Linear HeHHe⁴⁺ along a magnetic field of 1.2e9 T

Nuclei of charges 2, 1 and 2 are fixed on the z axis at −0.5, 0 and 0.5, at distances r₁, r₂ and r₃ from the electron. In atomic units the nonrelativistic electron has H = ½(p + A)² − 2500 − 2/r₁ − 1/r₂ − 2/r₃, with A = 2500(−y, x, 0), so B = 5000, and the lowest Landau level is at 0. In the 3D continuum, enclose E, the lowest level with L_z = −1.

Bounds, including those on constants and percentages, are rounded outwards (lower ones down, upper ones up), as are the least and greatest depths. Gaps and percentages come from the printed numbers.

A share 0.035 of p²/2 holds the united charge's level n = 2 at −3.125/0.035, and lowers the Landau level by 5000(1 − √0.965) ≈ 88.3, so E ≥ −178.

The Landau level n costs 5000n. Let Vₙ(z) be the attraction's element between levels 0 and n. A unit charge at the origin has V₀ = 50·[(1 − 2ζ²)g + 2ζ]/2, with ζ = 50·|z| and g = √π exp(ζ²) erfc ζ. That peaks at ½√(2500π) ≤ 44.4, where (Vₙ/V₀)² = 1/8, 3/64 and 25/1024 for n = 1, 2, 3, and falls as 1/|z| − 0.0004/|z|³. On n ≥ 1, a computed matrix norm gives 1/r ≤ 0.73n√B, so the attraction uses at most 5·0.73/√5000 ≤ 0.052 of those levels' cost. Completing the square on them puts E between the lowest levels of the 1D wells V₀ (of all the nuclei) and
  W = V₀ + Y/0.948,  Y = Σ Vₙχₙ over all n ≥ 1.
Freezing z gives χₙ = Vₙ/(5000n), and Schur's test allows the smoothed χₙ = (5000n + ½p_z²)⁻¹Vₙ. The table's Y is summed from unrounded Vₙ.
z | axial attraction | V₀ | V₁ | V₂ | frozen Y | smoothed Y
0 | ∞ | 52.3 | 15.7 | 9.6 | 0.066 | 0.048
0.25 | 14.7 | 14.6 | 0.0541 | 6.0e-4 | 5.9e-7 | 6.0e-7
0.5 | ∞ | 92.6 | 31.3 | 19 | 0.26 | 0.19
0.5075 | 271 | 85.1 | 24.7 | 13 | 0.15 | 0.13
0.515 | 137 | 73.3 | 16.4 | 7.2 | 0.060 | 0.062
0.53 | 70.5 | 54.1 | 7.03 | 2.0 | 0.010 | 0.013
0.56 | 37.0 | 34.0 | 1.76 | 0.23 | 6.3e-4 | 7.9e-4
0.65 | 16.6 | 16.4 | 0.157 | 0.0046 | 4.9e-6 | 5.2e-6
1.1 | 5.49 | 5.49 | 0.00296 | 5.5e-6 | 1.7e-9 | 1.8e-9

The nodes of u″ = −q²u, q² = 2(depth + ε), count the levels below ε. Take ε = −38.1 with the frozen W's greatest depth in each step, and ε = −21.1 with V₀'s least. Start from u′(0) = 0, by symmetry, and carry q and u′/u unrounded.
z | greatest | q | final u′/u | least | q | final u′/u
0 to 0.1 | 52.4 | 5.35 | −3.17 | 17.9 | 2.53i | 0.627
0.1 to 0.4 | 24 | 5.31i | 3.82 | 14.3 | 3.69i | 3.16
0.4 to 0.43 | 31.1 | 3.74i | 3.80 | 23.9 | 2.37 | 2.73
0.43 to 0.46 | 45.9 | 3.95 | 2.99 | 31 | 4.45 | 1.97
0.46 to 0.48 | 66.4 | 7.52 | 1.74 | 45.7 | 7.01 | 0.942
0.48 to 0.5 | 92.9 | 10.5 | −0.464 | 66.1 | 9.49 | −0.864
0.5 to 0.52 | 92.9 | 10.5 | −2.71 | 65.9 | 9.47 | −2.73
0.52 to 0.54 | 66.1 | 7.48 | −4.07 | 45.2 | 6.94 | −3.91
0.54 to 0.57 | 45.4 | 3.82 | −5.13 | 30.1 | 4.24 | −5.05
0.57 to 0.63 | 30.3 | 3.95i | −6.04 | 18.3 | 2.37i | −6.74
Beyond 0.63 the depths 18.5 and 0 add a node if u′/u < −6.26 and −6.50. With 0 and 1 nodes in z > 0, −38.1 ≤ E ≤ −21.1.

With fine steps, and χ₁ to χ_N smoothed and used in the trial f(z)(|0⟩ + Σχₙ|n⟩):
N | lower | upper | gap/binding | seconds
0 | −28.919 | −28.895 | 0.083% | 0.8
1 | −28.9167 | −28.9100 | 0.023% | 0.8
3 | −28.9163 | −28.9126 | 0.013% | 0.8
10 | −28.9163 | −28.9131 | 0.011% | 0.9
40 | −28.9163 | −28.9131 | 0.011% | 0.8
Relative gaps use the electron's binding energy at the best upper bound, 28.9131, or about 787 eV. The adiabatic approximation, which keeps V₀ alone, has its level between −28.8968 and −28.8950. So the fine steps account for a gap of at most 0.0063%, and that approximation misses between 0.056% and 0.074% of the binding. The binding energy is overstated 6.2 times by the shared kinetic energy.

The adiabatic state has ⟨V₀⟩ ≈ 36.4 and √⟨z²⟩ ≈ 0.488 (uncertified), and rms distance from the axis √(4/5000) ≈ 0.0283.

At spacing R the nuclei repel with 6/R:
R | E from | to | total from | to
0.125 | −53.932 | −53.927 | −5.932 | −5.927
0.25 | −38.587 | −38.583 | −14.587 | −14.583
0.375 | −31.893 | −31.889 | −15.893 | −15.889
0.5 | −28.917 | −28.913 | −16.917 | −16.913
0.75 | −26.909 | −26.905 | −18.909 | −18.905
1 | −26.178 | −26.174 | −20.178 | −20.174
2 | −25.156 | −25.152 | −22.156 | −22.152
These points don't bracket a minimum. A lone He⁺ with L_z = −1 has its lowest level between −24.152 and −24.149, below every total here.